Sn–H stretches of chlorostannane with 3 quanta

In chlorostannane (SMILES [Cl][SnH3]), take 3 Sn–H bonds that share their Sn atom, and no other motion. With Δrᵢ a bond's extension and Morse parameters a = 1.33 Å⁻¹, let xᵢ = aᵢΔrᵢ ∈ ℝ, pᵢ = −i∂/∂xᵢ and yᵢ = 1 − exp(−xᵢ). Masses, angles and B3LYP/def2-SVP force constants, rounded, give in cm⁻¹

H = 29.8(p₁² + p₂² + p₃²) − 0.19(p₁p₂ + p₁p₃ + p₂p₃) + 31100(y₁² + y₂² + y₃²) − 100(y₁y₂ + y₁y₃ + y₂y₃).

With eigenvalues E₀ ≤ E₁ ≤ … counted by multiplicity, enclose the cluster E₁₀ to E₁₉, in which the bonds share 3 quanta. All claims are about this model, not about experiment.

Bounds, including derived ones and the highest Ritz value, are rounded outwards (lower ones down, upper ones up), and the fraction paid for each cross term is rounded up. Percentages come from the printed numbers.

Uncoupled, the Morse levels are 1925.388(v + ½) − 29.8(v + ½)². In products of those states the cluster's diagonal energies are 8283.9 for |300⟩, |030⟩, |003⟩; 8402.9 for |210⟩, |201⟩, |120⟩, |102⟩, |021⟩, |012⟩; 8462.5 for |111⟩. Moving one quantum gives elements such as ⟨300|H|210⟩ = −7.3, ⟨210|H|201⟩ = −4.4, ⟨210|H|120⟩ = −8.4 and ⟨210|H|111⟩ = −6.1; for harmonic bonds 1 and 2 with a single quantum it would be −0.095·32.31 − 50/32.31 = −4.6, where 32.31 is √(31100/29.8). The eigenvalues of this block are the usual local-mode estimate, and are not bounds.

To count levels, pay for each cross term out of its two squares (2|ab| ≤ a² + b²). That leaves 0.992 of the pᵢ² terms and 0.996 of the yᵢ² terms, so H is at least a sum of Morse oscillators with levels 1913.832(v + ½) − 29.5616(v + ½)². It gives E₁₀ ≥ 8235.3, which is 47.6 too low. But it has just 20 states with at most 3 quanta, and the lowest of the others, |004⟩, proves E₂₀ ≥ 9912.6.

That is 1447 above the highest Ritz value in those 20 products, 8465.42, so Temple's inequality, with that Ritz vector's variance, gives E₁₉ ≥ 8465.39. For the other levels it would divide by spacings inside the cluster. Lehmann's method needs only the outer gap: if (H − λ)(H − 9912.6) is negative on a j-dimensional space, then E_(20−j) > λ. The table gives the distance between Lehmann's and Ritz's bounds before rounding (but with their floating-point margins), for three levels and for the widest in the cluster, which is also given relative to the cluster's spread of 183.

quanta in the basis | functions | E₀ | E₁₀ | E₁₉ | widest | widest/spread | time
≤ 3 | 20 | 3.8×10⁻⁶ | 0.018 | 0.024 | 0.036 | 0.020% | 60 ms
≤ 5 | 56 | 1.8×10⁻⁷ | 0.0013 | 0.0013 | 0.0031 | 0.0017% | 90 ms
≤ 7 | 120 | 2.9×10⁻⁷ | 1.7×10⁻⁵ | 1.1×10⁻⁵ | 2.6×10⁻⁵ | 1.4×10⁻⁵% | 200 ms
≤ 9 | 220 | 3.0×10⁻⁷ | 4.1×10⁻⁷ | 2.3×10⁻⁷ | 4.7×10⁻⁷ | 2.6×10⁻⁷% | 800 ms

The best enclosures are 2865.65854 ≤ E₀ ≤ 2865.65855 and the following. The last column is the Ritz state's weight on products with all quanta in one bond, uncertified.

level | enclosure | block's eigenvalue | which is | weight
E₁₀ | [8282.86108, 8282.86109] | 8282.86742 | too high | 0.99
E₁₁, E₁₂ | [8283.07859, 8283.07860] | 8283.08680 | too high | 0.99
E₁₃ | [8388.10639, 8388.10640] | 8388.1212 | too high | 0.01
E₁₄, E₁₅ | [8396.26221, 8396.26222] | 8396.2769 | too high | 0.004
E₁₆, E₁₇ | [8410.46446, 8410.46447] | 8410.47316 | too high | 0.003
E₁₈ | [8415.85946, 8415.85947] | 8415.86754 | too high | 0.00
E₁₉ | [8465.40018, 8465.40019] | 8465.4119 | too high | 0.0001

The same calculation encloses the lower clusters. The lowest 3 levels of a cluster span [13.209, 13.210] with 1 quantum, [2.5790, 2.5792] with 2 and [0.21750, 0.21752] with 3. So for these Sn–H bonds the span provably shrinks from 1 to 3 quanta.

Gaps and ratios use the printed bounds unless stated. Intermediate decimals and uncertified values are each rounded from full precision.